Seven quantum particles joined as a network of 14 bonds: bounds from springs

Seven distinguishable particles of mass 1 move in the three-dimensional continuum at zero total momentum. They are bonded along 16, 17, 25, 26, 27, 34, 35, 36, 37, 45, 46, 47, 56, 57, and H = Σpᵢ²/2mᵢ + Σ_bonds v(r), with ħ = 1. Bound the ground-state energy E for v = −1/r and v = r.

Bounds are rounded outwards (lower ones down, upper ones up), and the constants in their formulas in the safe direction. Percentages come from the printed numbers.

If the kinetic energy is at least Σap², with each p conjugate to its bond, then E is at least the sum of the lowest levels e(a) of ap² + v. The naive split divides each particle's 1/2m equally among its bonds. Any springs kr²/2 on the bonds give a split that wastes nothing: if their ground state has ⟨r²⟩ = (3/2)D on a bond, then a = kD²/2 and p = Σₗ⟨rₗ·r⟩pₗ/⟨r²⟩ (optimized Hall–Post). In the tables D, a and e are rounded down in turn, and sums count each bond of a row. For k = 1 the normal modes' z = ω² solve (z − 2)(z − 3)(z − 5)²(z − 6)(z − 7) = 0, and are 2, 3, 5, 5, 6, 7, so Σω = ΣD ≈ 12.71.
bonds | naive a | D | a
16, 17 | 1/4 + 1/10 = 7/20 | 1.053867 | 0.555317
25 | 1/6 + 1/10 = 4/15 | 0.929231 | 0.431735
26, 27 | 1/6 + 1/10 = 4/15 | 0.942458 | 0.444113
34 | 1/8 + 1/8 = 1/4 | 0.894427 | 0.399999
35, 45 | 1/8 + 1/10 = 9/40 | 0.864162 | 0.373387
36, 37, 46, 47 | 1/8 + 1/10 = 9/40 | 0.877389 | 0.384905
56, 57 | 1/10 + 1/10 = 1/5 | 0.829723 | 0.344220

For v = −1/r, scaling gives e(a) = −0.25/a. The best springs obey k ∝ 1/D^(3/2), solved by iteration (0.06 s) and rounded.
bond | naive e | e at k = 1 | tuned k | D | a | e
16 (×2) | −0.7143 | −0.4502 | 0.47 | 1.4463 | 0.4915 | −0.5087
25 | −0.9375 | −0.5791 | 0.78 | 1.0330 | 0.4161 | −0.6009
26 (×2) | −0.9375 | −0.5630 | 0.73 | 1.0766 | 0.4230 | −0.5911
34 | −1.0000 | −0.6251 | 0.91 | 0.9304 | 0.3938 | −0.6349
35 (×2) | −1.1112 | −0.6696 | 0.98 | 0.8874 | 0.3858 | −0.6481
36 (×4) | −1.1112 | −0.6496 | 0.91 | 0.9329 | 0.3959 | −0.6315
56 (×2) | −1.2500 | −0.7263 | 1 | 0.8748 | 0.3826 | −0.6535
Summing over bonds gives E ≥ −14.4083 (naive), −8.6208 (k = 1) and −8.5646 (tuned k). Parabolas α + 0.196 kr²/2 that touch v lie above it, so envelope theory gives Σα + (3/2)Σω ≤ −11.4213 + 17.2038 × √0.196, and E ≤ −3.8048. A Gaussian with variances sD has ⟨H⟩ ≤ 4.3010/s − 11.181/√s, so E ≤ −7.2666 at s = 0.592. Write it as exp(−ρ²/4s). Any function of this hyperradius ρ sees at most −0.95578∇² − 45.427/ρ in 18 dimensions, the operator that reproduces those terms, so E ≤ −7.4708.
Thus −8.5646 ≤ E ≤ −7.4708. Relative to the best upper bound, the three splits fall short by 93%, 15% and 15%, and the envelope misses by 49%. Tuning the springs closes 5% of the gap left at k = 1.

For v = r, scaling gives e(a) ≥ 2.3381 a^(1/3). The best springs obey k ∝ 1/√D, solved by iteration (0.07 s) and rounded.
bond | naive e | e at k = 1 | tuned k | D | a | e
16 (×2) | 1.647 | 1.92180 | 0.87 | 1.118080 | 0.543794 | 1.90842
25 | 1.504 | 1.76713 | 0.94 | 0.953658 | 0.427447 | 1.76126
26 (×2) | 1.504 | 1.78386 | 0.93 | 0.972655 | 0.439916 | 1.77822
34 | 1.472 | 1.72272 | 0.96 | 0.909090 | 0.396693 | 1.71796
35 (×2) | 1.422 | 1.68364 | 0.98 | 0.874529 | 0.374752 | 1.68569
36 (×4) | 1.422 | 1.70077 | 0.97 | 0.893632 | 0.387310 | 1.70431
56 (×2) | 1.367 | 1.63860 | 1 | 0.841833 | 0.354341 | 1.65451
Summing over bonds gives E ≥ 20.544 (naive), 24.34873 (k = 1) and 24.35014 (tuned k). Parabolas α + 0.856 kr²/2 that touch v lie above it, so envelope theory gives Σα + (3/2)Σω ≤ 8.598 + 18.584 × √0.856, and E ≤ 25.792. A Gaussian with variances sD has ⟨H⟩ ≤ 4.64581/s + 21.5492 √s, so E ≤ 24.420 at s = 0.571. Functions of its hyperradius see at most −1.03241∇² + 5.15020 ρ in 18 dimensions, so E ≤ 24.405.
Thus 24.35014 ≤ E ≤ 24.405. Relative to the best upper bound, the three splits fall short by 16%, 0.23% and 0.22%, and the envelope misses by 5.7%. Tuning the springs closes 3% of the gap left at k = 1.